Bottom of the lowest band, from local energies, in a tetragonal lattice with space group P4/mmm

A particle in the infinite continuum has H = −∇² + V, where

V = −0.4 C₁ − 0.4 C₂ + 0.5 C₃
C₁ = cos z
C₂ = cos x + cos y
C₃ = cos x cos z + cos y cos z

The coordinates are the phases bᵢ·r of the cell's reciprocal basis, so ∇² = ∂x² + ∂y² + 0.75∂z², with energies in units of ħ²b₁²/2m. Reciprocal vectors G = (h, j, l) have integer entries, and |G|² = h² + j² + 0.75l². Bound the least energy E₀, which is measured from V's mean.

Bounds are rounded outwards (lower ones down, upper ones up). Percentages come from the printed numbers.

Term by term V ≥ −(0.4×1 + 0.4×2 + 0.5×2) = −2.2, and subdividing the cell proves V ≥ v = −1.41. To improve on E₀ ≥ −1.41, write H = (∇ + ∇S)†·(∇ + ∇S) + ε, with S real and periodic. Here ε = V + ∇²S − |∇S|² is the local energy of exp(−S). The first term is nonnegative and annihilates exp(−S), so min ε ≤ E₀ ≤ max ε (Barta).

Build S from C₁, C₂ and C₃. Each symmetrized wave C below has −∇²C = tC, so its coefficient in ∇Cᵢ·∇Cⱼ is that in CᵢCⱼ times (tᵢ + tⱼ − t)/2.

wave | t | size at most
C₁ | 0.75 | 1
C₂ | 1 | 2
C₃ | 1.75 | 2
C₄ = cos x cos y | 2 | 1
C₅ = cos x cos y cos z | 2.75 | 1
C₆ = cos 2z | 3 | 1
C₇ = cos 2x + cos 2y | 4 | 2
C₈ = cos x cos 2z + cos y cos 2z | 4 | 2
C₉ = cos 2x cos z + cos 2y cos z | 4.75 | 2
C₁₀ = cos x cos y cos 2z | 5 | 1
C₁₁ = cos 2x cos 2z + cos 2y cos 2z | 7 | 2

C₁² = 1/2 + (1/2) C₆, so |∇C₁|² = 3/8 − (3/8) C₆
C₁C₂ = C₃, so ∇C₁·∇C₂ = 0
C₁C₃ = (1/2) C₂ + (1/2) C₈, so ∇C₁·∇C₃ = (3/8) C₂ − (3/8) C₈
C₂² = 1 + 2 C₄ + (1/2) C₇, so |∇C₂|² = 1 − (1/2) C₇
C₂C₃ = C₁ + 2 C₅ + (1/2) C₉, so ∇C₂·∇C₃ = C₁ − (1/2) C₉
C₃² = 1/2 + C₄ + (1/2) C₆ + (1/4) C₇ + C₁₀ + (1/4) C₁₁, so |∇C₃|² = 7/8 + (3/4) C₄ + (1/8) C₆ − (1/16) C₇ − (3/4) C₁₀ − (7/16) C₁₁

For S = s₁C₁ + s₂C₂ + s₃C₃, ε has mean −0.375 s₁² − s₂² − 0.875 s₃², and its terms include C₁ times −0.4 − 0.75 s₁ − 2 s₂s₃, C₂ times −0.4 − s₂ − 0.75 s₁s₃ and C₃ times 0.5 − 1.75 s₃.

The coefficients −8/15, −0.4 and 2/7 would make ∇²S cancel V. Tuned for a term-by-term estimate, S = −0.28 C₁ − 0.34 C₂ + 0.28 C₃ gives
ε = −0.2136 + 0.0004 C₁ − 0.0012 C₂ + 0.01 C₃ − 0.0588 C₄ + 0.0196 C₆ + 0.0627 C₇ − 0.0588 C₈ − 0.0952 C₉ + 0.0588 C₁₀ + 0.0343 C₁₁.
The waves add up to at most 0.6620 in size, so E₀ ≥ −0.876.

Tuned for the true minimum, S = −0.13 C₁ − 0.29 C₂ + 0.22 C₃ gives
ε = −0.1327875 − 0.1749 C₁ − 0.08855 C₂ + 0.115 C₃ − 0.0363 C₄ + 0.0002875 C₆ + 0.045075 C₇ − 0.02145 C₈ − 0.0638 C₉ + 0.0363 C₁₀ + 0.021175 C₁₁.
At (π, π, 0), ε ≈ −0.313, and subdivision proves −0.316 ≤ ε ≤ 0.76 everywhere.

Since min ε is concave in S, it can be maximized numerically, and then proved by subdivision. The listed waves join S in order of their terms' sizes in the last ε above. The shortfall is measured from the upper end of −0.208230 ≤ E₀ ≤ −0.208229, which Ritz's method and a Schur complement give in 844 fully symmetric functions (the ground state is positive, so it has that symmetry).

waves in S | rounded coefficients of C₁, C₂, C₃ | E₀ ≥ | relative shortfall | time
C₁, C₂ and C₃ | −0.13, −0.28, 0.22 | −0.313 | 50% | 0.2 s
+ C₇, C₉ | −0.21, −0.30, 0.23 | −0.285 | 37% | 88 ms
+ C₄, C₈, C₁₁ | −0.23, −0.32, 0.25 | −0.241 | 16% | 0.8 s
+ C₅, C₆, C₁₀ | −0.24, −0.33, 0.26 | −0.226 | 8.5% | 0.6 s
+ 11 more from the previous row's ε | −0.26, −0.33, 0.27 | −0.2120 | 1.8% | 0.98 s
+ 22 more from the previous row's ε | −0.27, −0.34, 0.27 | −0.20898 | 0.36% | 1.8 s

Add one wave to C₁, C₂ and C₃ and optimize again, for six of the eight others. C₁₁ with a rounded coefficient of 0.0013 gives E₀ ≥ −0.309 (removing 3.8% of the shortfall). C₄, C₇, C₈, C₉ and C₁₀ each remove little or nothing.

Second-order perturbation theory gives −0.4²×(1/2)/0.75 − 0.4²×1/1 − 0.5²×(1/2)/1.75 ≈ −0.3381, which is provably too low, by about 62% of |E₀|.